Zero-point isotope shift between ⁸⁸Sr⁷⁹Br and ⁸⁸Sr⁸¹Br

The ²Σ⁺ state of ⁸⁸Sr⁷⁹Br, not rotating and with electron spin ignored, is modelled in cm⁻¹ on the whole line by

H = −0.583745 d²/dx² + V, V = 18170y² + 800y³ + 1300y⁴ − 900y⁵, y = 1 − e⁻ˣ < 1.

Here x = 1.2(r − 2.788) for a bond length r in Å, and the reduced mass 41.5849 u gives the kinetic coefficient K = 0.583745. V was fitted to CCSD(T)/def2-TZVPP energies from 2.52 to 3.12 Å (rms error 1 cm⁻¹ about its unrounded minimum) and made to keep a single well outside that range; the rounded numbers define H.

For ⁸⁸Sr⁸¹Br (reduced mass 42.1331 u) V is the same and K = 0.57615. With E(K) the lowest eigenvalue, bound Δ = E(0.583745) − E(0.57615), and the rms spread of r in ⁸⁸Sr⁷⁹Br. All claims are about this model, not about experiment.

Bounds, including derived ones and any figure marked "at least", are rounded outwards (lower ones down, upper ones up). Percentages of Δ come from the printed bounds, and ⟨V⟩ is the printed upper bound less the kinetic energy.

Sturm's theorem gives V ≥ 18077(y + 8×10⁻⁵)² − 0.021, a Morse curve, so at each K used below

E(K) ≥ 1.00008√(18077K) − K/4 − 0.021.

This is 102.565 for ⁸⁸Sr⁷⁹Br and 101.897 for ⁸⁸Sr⁸¹Br. The state exp(−px − be⁻ˣ) has kinetic energy Kp/2. For ⁸⁸Sr⁷⁹Br, p = 176.03 and b = 176.5 give 51.378316 and ⟨V⟩ ≈ 51.501493, so E ≤ 102.879809, with energy variance 0.07880. For ⁸⁸Sr⁸¹Br, p = 177.23 and b = 177.7 give 51.055532 and ⟨V⟩ ≈ 51.153515, so E ≤ 102.209047, with energy variance 0.07827. From V ≥ 18000y², the next levels are at least 306.2 and 304.2. Temple's inequality subtracts 0.07880/203.32 and 0.07827/201.99, leaving the lower bounds 102.879421 and 102.208659.

Subtracting gives 0.35 ≤ Δ ≤ 0.99 with the Morse bound. But H is linear in K, so E(K) is concave, and the slope Δ/0.007595 lies between those of chords reaching a distance h further out on either side, to fictitious masses. Errors in E are then multiplied by 0.007595/h, while curvature costs more as h grows. With h = 0.09, the Morse formula gives E(0.673745) ≥ 110.179 and E(0.48615) ≥ 93.61, so

(110.179 − 102.879809)/0.09 ≤ Δ/0.007595 ≤ (102.209047 − 93.61)/0.09, or 0.61 ≤ Δ ≤ 0.73.

The table repeats this with three grades of bound on E, each also calculated at the fictitious masses. The last multiplies the trial state by a sextic in y (7 ms per mass), which gives [102.8796768, 102.8796769] and [102.2089169, 102.2089170] for the two real ones.

Δ from | Morse | Temple | Temple, 7 functions
subtraction | [0.35, 0.99] | [0.67037, 0.67115] | [0.6707598, 0.6707600]
h = 0.3 | [0.58, 0.81] | [0.59, 0.80] | [0.59, 0.80]
h = 0.09 | [0.61, 0.73] | [0.644, 0.702] | [0.644, 0.702]
h = 0.02 | [0.54, 0.80] | [0.662, 0.680] | [0.662, 0.679]
h = 0.006 | [0.26, 1.07] | [0.6663, 0.6753] | [0.6668, 0.6748]
h = 0.001 | [−1.8, 3.1] | [0.665, 0.677] | [0.6682, 0.6733]

With the Morse bound, chords at h = 0.09 narrow the width from 95% of Δ to 18%. With Temple's, subtraction (0.12% of Δ) beats the best chords (1.3%, at h = 0.006). With 7 functions, subtraction (3.0×10⁻⁵% of Δ) beats the best chords (0.76%, at h = 0.001). The table's best ends give 0.6707598 ≤ Δ ≤ 0.6707600 cm⁻¹. The harmonic rule √18170·(√0.583745 − √0.57615) = 0.672176 is too high by at least 0.0014; less the Morse term 0.007595/4 it is 0.670277, too low by at least 0.00048.

The slope dE/dK is ⟨−d²/dx²⟩. Chords to K = 0.583745 ± 0.0006, with 11 functions, put it between 88.004 and 88.05, so Heisenberg's inequality gives Var x ≥ 1/(4·88.05). In the other direction, the sum rule Σₙ(Eₙ − E₀)|x₀ₙ|² = 0.583745 gives Var x ≤ 0.583745/(E₁ − E₀). From V ≥ 18100(y + 0.0003)² − 1, E₂ ≥ 509, and Lehmann's method with 10 functions proves E₁ − E₀ ≥ 205.006. Dividing by the scale 1.2 Å⁻¹, the rms spread of r in ⁸⁸Sr⁷⁹Br lies in [4.4404, 4.4468] pm. A grid solution has 4.4439 pm, with 0.26% of the sum rule beyond n = 1 (both uncertified). The harmonic value 4.43630 pm is too low by at least 0.0041 pm.

Gaps and ratios use the printed bounds unless stated. Intermediate decimals and uncertified values are each rounded from full precision, but the Morse term is subtracted from the harmonic rule as printed.